The vorticity at which a superconducting ring nucleates in a non-uniform field

The linearized Ginzburg–Landau operator H = (−i∇ − A)² acts on the continuum ring 2/3 < r < 1, with ψ = 0 at r = 2/3 and ∂ψ/∂r = 0 at r = 1. The field is B = 10 − 8r², in the hole too, so A_φ = 5r − 2r³. Which angular factor e^(imφ) has the lowest level E, and what is E?

Bounds are rounded outwards (lower ones down, upper ones up). Gaps come from the printed numbers.

The enclosed flux is Φ = 5r² − 2r⁴ quanta, and sector m has the potential (m − Φ)²/r². Since 148/81 ≤ Φ ≤ 3, any m < 1 or m > 3 has a higher potential everywhere than the nearer of those two, and can't be lowest. Put r = 2/3 + (1/3)x and call the radial function f(x). For f > 0 obeying the boundary conditions, a sector's lowest level lies within the range of Hf/f (Barta). When its numerator and denominator are expanded in x^j(1 − x)^(n − j), with n the larger degree, Hf/f is a weighted mean of the ratios of their coefficients. Numerical solutions suggest separating the sectors at 19.3.

m = 3: Hf = [−(26244 + 26244x + 6561x²)f″ − (13122 + 6561x)f′ + (9025 − 22040x + 14026x² + 2344x³ − 3323x⁴ − 368x⁵ + 268x⁶ + 64x⁷ + 4x⁸)f]/(2916 + 2916x + 729x²), with f′(1) = 0.
  f = x(32 − 8x − 6x² − 3x³ + 4x⁴ − x⁵), f′ = 32 − 16x − 18x² − 12x³ + 20x⁴ − 6x⁵,
  Hf/f = (1653488 + 1558236x − 71976x² − 1191747x³ + 102928x⁴ + 97677x⁵ + 102570x⁶ + 7431x⁷ − 16524x⁸ + 631x⁹ + 1224x¹⁰ − 24x¹¹ − 48x¹² − 4x¹³)/(93312 + 69984x − 17496x² − 32076x³ − 1458x⁴ + 6561x⁵ − 729x⁷).
The ratios are 1653488/93312 ≈ 17.72, 23053580/1283040 ≈ 17.97, 147598920/8100648 ≈ 18.22, 573757661/31081644 ≈ 18.46, 1509282618/80830062 ≈ 18.67, 2834885250/150397803 ≈ 18.85, 3909335994/205927920 ≈ 18.98, 4005782019/210030003 ≈ 19.07, 3049209684/159532902 ≈ 19.11, 1702977534/89115147 ≈ 19.11, 678516750/35578116 ≈ 19.07, 182776338/9611865 ≈ 19.02, 29878794/1574640 ≈ 18.98, 2243862/118098 ≈ 19.00, all below 19.3.

m = 1: Hf = [−(26244 + 26244x + 6561x²)f″ − (13122 + 6561x)f′ + (4489 + 15544x + 13054x² − 2840x³ − 3971x⁴ − 368x⁵ + 268x⁶ + 64x⁷ + 4x⁸)f]/(2916 + 2916x + 729x²).
  f = x(16 − 4x − 4x² + x³), f′ = 16 − 8x − 12x² + 4x³,
  Hf/f = (911632 + 808116x − 2488x² − 260319x³ − 88848x⁴ + 34410x⁵ + 18804x⁶ − 2547x⁷ − 1632x⁸ − 4x⁹ + 48x¹⁰ + 4x¹¹)/(46656 + 34992x − 11664x² − 11664x³ + 729x⁵).
The ratios are 911632/46656 ≈ 19.54, 10836068/548208 ≈ 19.77, 58218432/2904336 ≈ 20.05, 186501789/9156240 ≈ 20.37, 395551512/19082304 ≈ 20.73, 582792894/27597753 ≈ 21.12, 608287320/28254582 ≈ 21.53, 449505045/20469591 ≈ 21.96, 230361084/10278900 ≈ 22.41, 77944680/3405159 ≈ 22.89, 15667668/669222 ≈ 23.41, 1417176/59049 ≈ 24.00, all above 19.3.

m = 2: Hf = [−(26244 + 26244x + 6561x²)f″ − (13122 + 6561x)f′ + (196 − 3248x + 13540x² − 248x³ − 3647x⁴ − 368x⁵ + 268x⁶ + 64x⁷ + 4x⁸)f]/(2916 + 2916x + 729x²).
  f = x(76 − 19x − 22x² + 7x³), f′ = 76 − 38x − 66x² + 28x³,
  Hf/f = (4476376 + 2373828x − 186394x² − 938112x³ − 593076x⁴ + 141561x⁵ + 105858x⁶ − 17661x⁷ − 9384x⁸ + 392x⁹ + 360x¹⁰ + 28x¹¹)/(221616 + 166212x − 64152x² − 57591x³ + 4374x⁴ + 5103x⁵).
The ratios are 4476376/221616 ≈ 20.20, 51613964/2603988 ≈ 19.82, 269752566/13786848 ≈ 19.57, 842808642/43411221 ≈ 19.41, 1747255284/90312894 ≈ 19.35, 2520655389/130325517 ≈ 19.34, 2578771080/133086240 ≈ 19.38, 1868431860/96152913 ≈ 19.43, 938322144/48153366 ≈ 19.49, 310639293/15914799 ≈ 19.52, 60925446/3123036 ≈ 19.51, 5353776/275562 ≈ 19.43, all above 19.3.

So the ground state has m = 3. Polynomials fitted to flatten Hf/f about the numerical energies, checked exactly, for it and for m = 2, which lies about 0.476 higher:
degree | E ≥ | E ≤ | m = 2 level ≥ | ≤ | E's gap/splitting | seconds
3 | 15.7 | 23.2 | 13 | 25 | 16 | 0.009
4 | 18.1 | 20.6 | 19.22 | 19.89 | 5.3 | 0.02
6 | 18.953 | 19.009 | 19.436 | 19.477 | 0.12 | 0.02
8 | 18.98033 | 18.98087 | 19.45626 | 19.45641 | 0.0011 | 0.02
11 | 18.9805918 | 18.9805949 | 19.45633680 | 19.45633756 | 6.5e-6 | 0.04

The candidate sectors' lowest levels are about 22.428 (m = 1), 19.4563 (m = 2) and 18.9806 (m = 3).

The lowest sector as B is scaled:
factor | m | lower | upper
0.3 | 1 | 18.8435 | 18.8436
0.55 | 1 | 19.0994 | 19.0995
0.85 | 2 | 18.9446 | 18.9447
1 | 3 | 18.9805 | 18.9806
1.1 | 3 | 18.8783 | 18.8784
So E is lower at factor 0.85 than at 0.55, although the field is stronger.